Positive kernels for the spin-1 chain with XX couplings 1/r²

Each site n ∈ ℤ has a spin Sₙ of length 1 (ħ = 1), and

H = Σₙ Σᵣ J(r) (SˣₙSˣₙ₊ᵣ + SʸₙSʸₙ₊ᵣ),

with J(r) = 1/r² for every r ≥ 1. Bound the ground-state energy per site, e, with no cut-off on the range.

Bounds are rounded outwards (lower ones down, upper ones up), and each term of a lower bound is rounded down. Gaps and percentages come from the printed numbers.

For a block of ℓ adjacent spins with total spin T, let Q(ℓ) = (Tˣ)² + (Tʸ)² ≥ 0. Summed over positions, it holds each pair at distance r < ℓ with weight 2(ℓ − r), and each [(Sˣₙ)² + (Sʸₙ)²] with weight ℓ. Since J = 1, 1/4, 1/9, 1/16, 1/25, 1/36, … is convex, the numbers a(ℓ) = [J(ℓ − 1) − 2J(ℓ) + J(ℓ + 1)]/2 are positive: a(4) = 47/3600, a(5) = 37/7200, a(6) ≈ 0.00243, a(7) ≈ 0.00129, …. Per site, the sum of a(ℓ)Q(ℓ) over ℓ ≥ 4 is ½G(0) [(Sˣₙ)² + (Sʸₙ)²] + Σᵣ G(r) [SˣₙSˣₙ₊ᵣ + SʸₙSʸₙ₊ᵣ], where G equals J for r ≥ 3 and continues inwards along a straight line, G(2) = 23/144, G(1) = 5/24 and G(0) = 37/144. G is called a positive kernel because this operator is nonnegative.

Taking that operator out of H leaves J − G = 19/24 at r = 1 and 13/144 at r = 2, and the self-energy −(37/288) [(Sˣₙ)² + (Sʸₙ)²]. This is the sum of the translates of

K = (19/48) (Sˣ₁Sˣ₂ + Sʸ₁Sʸ₂ + Sˣ₂Sˣ₃ + Sʸ₂Sʸ₃) + (13/144) (Sˣ₁Sˣ₃ + Sʸ₁Sʸ₃) − (37/864) [(Sˣ₁)² + (Sʸ₁)² + (Sˣ₂)² + (Sʸ₂)² + (Sˣ₃)² + (Sʸ₃)²],

and so at least K's lowest level per site. The sectors of K begin at −1.0689 for total Sᶻ = 0 (7 states), −0.996 for ±1 (6), −0.688 for ±2 (3) and −37/288 ≈ −0.128 for ±3 (1). So e ≥ −1.0689.

A matrix-product state of bond dimension 24, with blocks of over 49 spins bounded piecewise by Cauchy–Schwarz, gives e ≤ −0.952. It has ⟨Q(4)⟩ = 1.29, ⟨Q(5)⟩ = 2.13, ⟨Q(6)⟩ = 1.73, ⟨Q(7)⟩ = 2.49 and ⟨Q(12)⟩ = 2.97. Its Σ a(ℓ)⟨Q(ℓ)⟩ over 4 ≤ ℓ ≤ 49 is 0.042, which is 36% of the gap from −0.952 down to −1.0689.

Using only blocks with ℓ ≥ 6 gives G(0), …, G(4) ≈ 0.1011, 0.0889, 0.0767, 0.0644, 0.0522, so J − G ≈ 0.9111, 0.1733, 0.0467, 0.0103. Sharing each remaining term unevenly among its copies on five spins gives

K = 0.24 (Sˣ₁Sˣ₂ + Sʸ₁Sʸ₂) + 0.21555 (Sˣ₂Sˣ₃ + Sʸ₂Sʸ₃) + 0.21555 (Sˣ₃Sˣ₄ + Sʸ₃Sʸ₄) + 0.24 (Sˣ₄Sˣ₅ + Sʸ₄Sʸ₅) + 0.14 (Sˣ₁Sˣ₃ + Sʸ₁Sʸ₃) − 0.1067 (Sˣ₂Sˣ₄ + Sʸ₂Sʸ₄) + 0.14 (Sˣ₃Sˣ₅ + Sʸ₃Sʸ₅) + 0.02335 (Sˣ₁Sˣ₄ + Sʸ₁Sʸ₄) + 0.02335 (Sˣ₂Sˣ₅ + Sʸ₂Sʸ₅) + 0.0103 (Sˣ₁Sˣ₅ + Sʸ₁Sʸ₅) + 0.04 [(Sˣ₁)² + (Sʸ₁)²] − 0.12 [(Sˣ₂)² + (Sʸ₂)²] + 0.1094 [(Sˣ₃)² + (Sʸ₃)²] − 0.12 [(Sˣ₄)² + (Sʸ₄)²] + 0.04 [(Sˣ₅)² + (Sʸ₅)²].

The lowest sectors of K begin at −0.9907 for total Sᶻ = 0, −0.989 for ±1, −0.944 for ±2 and −0.801 for ±3. So e ≥ −0.9907 − 0.0003 (rounding of the couplings) = −0.991.

Below, couplings that fit in a cluster are bounded by minimizing over density matrices with equal left and right marginals. The longer ones are each set to their least value, about −1.414 J(r), or absorbed in a kernel that equals J at those distances. It is the straight line, or an optimized one that may hold any squares of weighted sums of 25 adjacent spins. A gap is the distance to −0.952 as a fraction of |e| ≈ 0.952.

spins | ΣJ beyond the cluster | bond by bond | gap | straight line | gap | optimized | gap | its time
3 | 0.39 | −1.482 | 56% | −1.052 | 11% | −1.030 | 8.2% | 0.07 s
4 | 0.28 | −1.453 | 53% | −1.022 | 7.4% | −1.012 | 6.3% | 0.1 s
5 | 0.22 | −1.262 | 33% | −0.991 | 4.1% | −0.983 | 3.3% | 0.3 s

Altogether −0.983 ≤ e ≤ −0.952. The lower bound comes from the table's optimized entry for five spins, by a separate certificate that is not printed. On five spins the optimized kernel leaves a gap of 0.031, 10 times smaller than the 0.310 from bounding far bonds one by one. The kernels there, and the uncertified means of SˣₙSˣₙ₊ᵣ + SʸₙSʸₙ₊ᵣ, are:

r | J | straight-line G | optimized G | mean with the optimized G | in the trial state
0 | – | 0.101 | 0.066 | – | –
1 | 1.0 | 0.089 | 0.047 | −1.147 | −1.109
2 | 0.25 | 0.077 | 0.037 | 0.945 | 0.847
3 | 0.11 | 0.064 | 0.033 | −0.945 | −0.747
4 | 0.063 | 0.052 | 0.034 | 1.147 | 0.676